Weighted Anderson clusters for the spin-1 Heisenberg J₁–J₂ chain

Each site n ∈ ℤ has a spin Sₙ of length 1 (ħ = 1), and

H = Σₙ [Sₙ·Sₙ₊₁ + 0.5 Sₙ·Sₙ₊₂].

Bound the ground-state energy per site, e, by sharing each coupling among its copies in a finite cluster, equally and then optimally.

Gaps come from the printed, rounded bounds.

If the translates of K add up to H, then e is at least K's lowest level. All bounds are verified and rounded outwards. On S₁S₂S₃, equal shares give

K = (1/2) (S₁·S₂ + S₂·S₃ + S₁·S₃).

The sectors of K begin at −1.5 for total spin 0 (1 multiplet), −1 for 1 (3), 0 for 2 (2) and 1.5 for 3 (1). So e ≥ −1.5.

On S₁…S₄, equal shares give

K = (1/3) (S₁·S₂ + S₂·S₃ + S₃·S₄) + (1/4) (S₁·S₃ + S₂·S₄).

For total spin 0, with S₁ + S₂ of length 0, 1 or 2, the matrix is [[−4/3, −√3/9, 0], [−√3/9, −13/12, −√15/36], [0, −√15/36, −7/12]]. The sectors of K begin at −(6 + √7)/6 ≈ −1.441 for total spin 0 (3 multiplets), −1.237 for 1 (6), −0.682 for 2 (6), 0.240 for 3 (3) and 1.5 for 4 (1). So e ≥ −1.441.

The lowest multiplet has ⟨S₁·S₂⟩ = −1.75, ⟨S₂·S₃⟩ = 0.89 and ⟨S₃·S₄⟩ = −1.75. To first order, moving part of a positive coupling to a copy with a higher mean raises the level. Optimizing and rounding gives

K = 0.25 S₁·S₂ + 0.5 S₂·S₃ + 0.25 S₃·S₄ + 0.25 S₁·S₃ + 0.25 S₂·S₄.

The sectors of K begin at −1 for total spin 0, −1.25 for 1, −1 for 2, 0 for 3 and 1.5 for 4. So e ≥ −1.25. This cluster's −1.239 in the table below uses the shares before rounding.

Matrix-product states of bond dimension χ give e ≤ −1.111 (χ = 2), −1.120 (χ = 4), −1.136 (χ = 8), −1.1410 (χ = 16) and −1.1412 (χ = 32 to 48). The table has each cluster's lower bound with equal shares, that level's total spin, and the bound with optimized shares. A gap is the distance to −1.1412 as a fraction of |e| ≈ 1.1412.

cluster | states | equal shares | total spin | gap | optimized | gap | time
S₁S₂S₃ | 27 | −1.5 | 0 | 31% | −1.5 | 31% | 0.01 s
S₁…S₄ | 81 | −1.441 | 0 | 26% | −1.239 | 8.6% | 0.01 s
S₁…S₅ | 243 | −1.299 | 0 | 14% | −1.172 | 2.7% | 0.04 s
S₁…S₆ | 729 | −1.260 | 0 | 10% | −1.170 | 2.5% | 0.2 s
S₁…S₇ | 2187 | −1.218 | 0 | 6.7% | −1.154 | 1.1% | 0.4 s
S₁…S₈ | 6561 | −1.206 | 0 | 5.7% | −1.1495 | 0.73% | 1 s
S₁…S₉ | 19683 | −1.180 | 1 | 3.4% | −1.1465 | 0.46% | 3 s

So −1.1465 ≤ e ≤ −1.1412. The lower bound comes from the row S₁…S₉, by a separate certificate that is not printed. Optimized, S₁…S₅ already beats the −1.180 of nine spins with equal shares. On S₁…S₇ optimizing gains 0.064. With the rest kept equal, reweighting Sₙ·Sₙ₊₁ alone recovers 86% of the unrounded gain; Sₙ·Sₙ₊₂ alone, 47% (separate gains need not add up).

On S₁…S₉, the rounded shares below, listed from left to right, prove e ≥ −1.1470. This cluster's −1.1465 in the table above uses the shares before rounding. At the optimum, some state of the lowest level gives all copies of a term one mean. The means are uncertified.

term | copies' means at equal shares | new shares | common mean at the optimum | trial state
Sₙ·Sₙ₊₁ | −1.51, −0.92, −0.95, −1.02, −1.02, −0.95, −0.92, −1.51 | 0.02, 0.1, 0.17, 0.21, 0.21, 0.17, 0.1, 0.02 | −1.134 | −1.176
Sₙ·Sₙ₊₂ | 0.17, −0.33, −0.30, −0.17, −0.30, −0.33, 0.17 | 0.03, 0.07, 0.1, 0.1, 0.1, 0.07, 0.03 | −0.024 | 0.070

Periodic rings have the uncertified energies per site −1.1468 for 8 sites (below [−1.1465, −1.1412]), −1.1432 for 9 (inside) and −1.1387 for 10 (above).

With coupling J on Sₙ·Sₙ₊₂, the cluster S₁…S₄ has these rounded best shares. The upper bounds use χ ≤ 16.

J | equal-share bound | shares of Sₙ·Sₙ₊₁ | Sₙ·Sₙ₊₂ | e ≥ | e ≤
0.25 | −1.357 | 0.25, 0.5, 0.25 | 0.125, 0.125 | −1.25 | −1.233
0.75 | −1.796 | 0.25, 0.5, 0.25 | 0.375, 0.375 | −1.511 | −1.236
1 | −2.216 | 0.25, 0.5, 0.25 | 0.5, 0.5 | −2 | −1.492
1.5 | −3.133 | 0.5, 0.5, 0 | 0.75, 0.75 | −3 | −2.143